Which solvable potential comes closest to the Lorentzian-screened Coulomb potential in two dimensions?

In the continuum in two dimensions, H = −½∇² + V(r) in atomic units, with V(r) = −1/(r(1 + 0.0005r²)). With n radial nodes, bound the levels (n = 0, m = 0), (n = 0, |m| = 1), (n = 0, |m| = 2) and (n = 1, |m| = 1) by pointwise comparison with solvable potentials. Errors, in brackets, are relative to the binding energy.

Bounds are rounded outwards (lower ones down, upper ones up). Errors and the gap come from the printed numbers.

Let U be V plus the centrifugal term. If U − W ≥ c everywhere, min–max puts each level above c plus W's level, and U − W ≤ c puts it below. Each c is proved in interval arithmetic, for rounded parameters. Only some of the forms tried are listed. On each side the last is the best, leaving aside any that barely improves on a simpler one or whose fitted range far exceeds the state's radius. Errors are measured from the middle of the node count's interval.

For n = 0, m = 0, U = −1/(r(1 + 0.0005r²)) − 0.125/r², and a validated node count gives −1.999751 < E < −1.999750.
- The Coulomb form, W = ½[s(s − 1)/r² − b/r], has the level ½[−b²/(2n + 2s)²]. With s = 0.5 and b = 2: W = −0.125/r² − 1/r and U − W ≥ 0, tightest at r = 0. Adding ½[−(2/1)²] ≈ −2.000000 gives E ≥ −2.00000 (0.012%).
- From below, the search found no gain from moving s away from 0.5 in the Coulomb form.
- Coulomb, with s = 0.5 and b = 2: W = −0.125/r² − 1/r and U − W ≤ 0.0112, tightest at r ≈ 45. Adding ½[−(2/1)²] ≈ −2.0000 gives E ≤ −1.988 (0.59%).
- From above, the search found no gain from moving s away from 0.5 in the Coulomb form.
The gap is 0.60%. This is how far the two best curves lie from U:
r | 0.054 | 0.17 | 0.42 | 0.84 | 1.5
probability inside r | 2% | 15% | 50% | 85% | 98%
Coulomb, below | 0.00003 | 0.0001 | 0.0002 | 0.0004 | 0.0007
Coulomb, above | 0.0112 | 0.0111 | 0.0110 | 0.0108 | 0.0105

For n = 0, |m| = 1, U = −1/(r(1 + 0.0005r²)) + 0.375/r², and a validated node count gives −0.2207377 < E < −0.2207376.
- Coulomb, with s = 1.5 and b = 2: W = 0.375/r² − 1/r and U − W ≥ 0, tightest at r = 0 and ∞. Adding ½[−(2/3)²] ≈ −0.22222 gives E ≥ −0.2223 (0.71%).
- Coulomb, with s = 1.5 and b = 2: W = 0.375/r² − 1/r and U − W ≤ 0.01119, tightest at r ≈ 45. Adding ½[−(2/3)²] ≈ −0.22222 gives E ≤ −0.2110 (4.4%).
- Kratzer, with s = 1.52 and b = 2.06: W = 0.3952/r² − 1.03/r and U − W ≤ 0.01187, tightest at r ≈ 1.4 and 42. Adding ½[−(2.06/3.04)²] ≈ −0.22959 gives E ≤ −0.2177 (1.4%).
- The trigonometric Rosen–Morse form, W = ½[s(s − 1)α²/sin²(αr) − bα cot(αr)], has the level ½[−b²/(2n + 2s)² + α²(n + s)²] inside a wall at π/α. With α = 0.038, s = 1.5 and b = 2: W = 0.0005415/sin²(0.038r) − 0.038 cot(0.038r) and U − W ≤ −0.0001243, tightest at r ≈ 4.6. Adding ½[0.057² − (2/3)²] ≈ −0.2205977 gives E ≤ −0.220722 (0.0071%).

For n = 0, |m| = 2, U = −1/(r(1 + 0.0005r²)) + 1.875/r², and a validated node count gives −0.076441 < E < −0.076440.
- Kratzer, with s = 2.44 and b = 1.93: W = 1.7568/r² − 0.965/r and U − W ≥ 0, tightest at r ≈ 5.0 and ∞. Adding ½[−(1.93/4.88)²] ≈ −0.07821 gives E ≥ −0.0783 (2.4%).
- The Eckart form, W = ½[s(s − 1)α²/sinh²(αr) − bα coth(αr)], has the level ½[−b²/(2n + 2s)² − α²(n + s)²] if b > 2α(n + s)². With α = 0.006, s = 2.5 and b = 2.03: W = 0.0000675/sinh²(0.006r) − 0.00609 coth(0.006r) and U − W ≥ 0.005525, tightest at r ≈ 5.5. Adding ½[−(2.03/5)² − 0.015²] ≈ −0.082531 gives E ≥ −0.07701 (0.75%).
- Coulomb, with s = 2.5 and b = 2: W = 1.875/r² − 1/r and U − W ≤ 0.01119, tightest at r ≈ 45. Adding ½[−(2/5)²] ≈ −0.08000 gives E ≤ −0.0688 (10%).
- Kratzer, with s = 2.6 and b = 2.19: W = 2.08/r² − 1.095/r and U − W ≤ 0.01341, tightest at r ≈ 4.9 and 36. Adding ½[−(2.19/5.2)²] ≈ −0.08869 gives E ≤ −0.0752 (1.6%).
- Trigonometric Rosen–Morse, with α = 0.034, s = 2.51 and b = 2.02: W = 0.0021906778/sin²(0.034r) − 0.03434 cot(0.034r) and U − W ≤ 0.000985, tightest at r ≈ 5.3. Adding ½[0.08534² − (2.02/5.02)²] ≈ −0.077318 gives E ≤ −0.07633 (0.14%).

For n = 1, |m| = 1, U = −1/(r(1 + 0.0005r²)) + 0.375/r², and a validated node count gives −0.0757886 < E < −0.0757885.
- Coulomb, with s = 1.5 and b = 2: W = 0.375/r² − 1/r and U − W ≥ 0, tightest at r = 0 and ∞. Adding ½[−(2/5)²] ≈ −0.08000 gives E ≥ −0.0800 (5.6%).
- Kratzer, with s = 1.48 and b = 1.98: W = 0.3552/r² − 0.99/r and U − W ≥ 0, tightest at r ≈ 2.8 and ∞. Adding ½[−(1.98/4.96)²] ≈ −0.07968 gives E ≥ −0.0797 (5.2%).
- Eckart, with α = 0.0059, s = 1.5 and b = 2.03: W = 0.00001305375/sinh²(0.0059r) − 0.0059885 coth(0.0059r) and U − W ≥ 0.0055, tightest at r ≈ 5.5. Adding ½[−(2.03/5)² − 0.01475²] ≈ −0.08253 gives E ≥ −0.0771 (1.7%).
- Coulomb, with s = 1.5 and b = 2: W = 0.375/r² − 1/r and U − W ≤ 0.01119, tightest at r ≈ 45. Adding ½[−(2/5)²] ≈ −0.08000 gives E ≤ −0.0688 (9.2%).
- Kratzer, with s = 1.56 and b = 2.1: W = 0.4368/r² − 1.05/r and U − W ≤ 0.01233, tightest at r ≈ 40. Adding ½[−(2.1/5.12)²] ≈ −0.08411 gives E ≤ −0.0717 (5.4%).
- Trigonometric Rosen–Morse, with α = 0.036, s = 1.5 and b = 2: W = 0.000486/sin²(0.036r) − 0.036 cot(0.036r) and U − W ≤ 0.000244, tightest at r ≈ 9.1. Adding ½[0.09² − (2/5)²] ≈ −0.0759500 gives E ≤ −0.075706 (0.11%).

By these comparisons, the step from (n = 0, |m| = 2) up to (n = 1, |m| = 1) is between −0.0008 and 0.0014, which leaves their order open.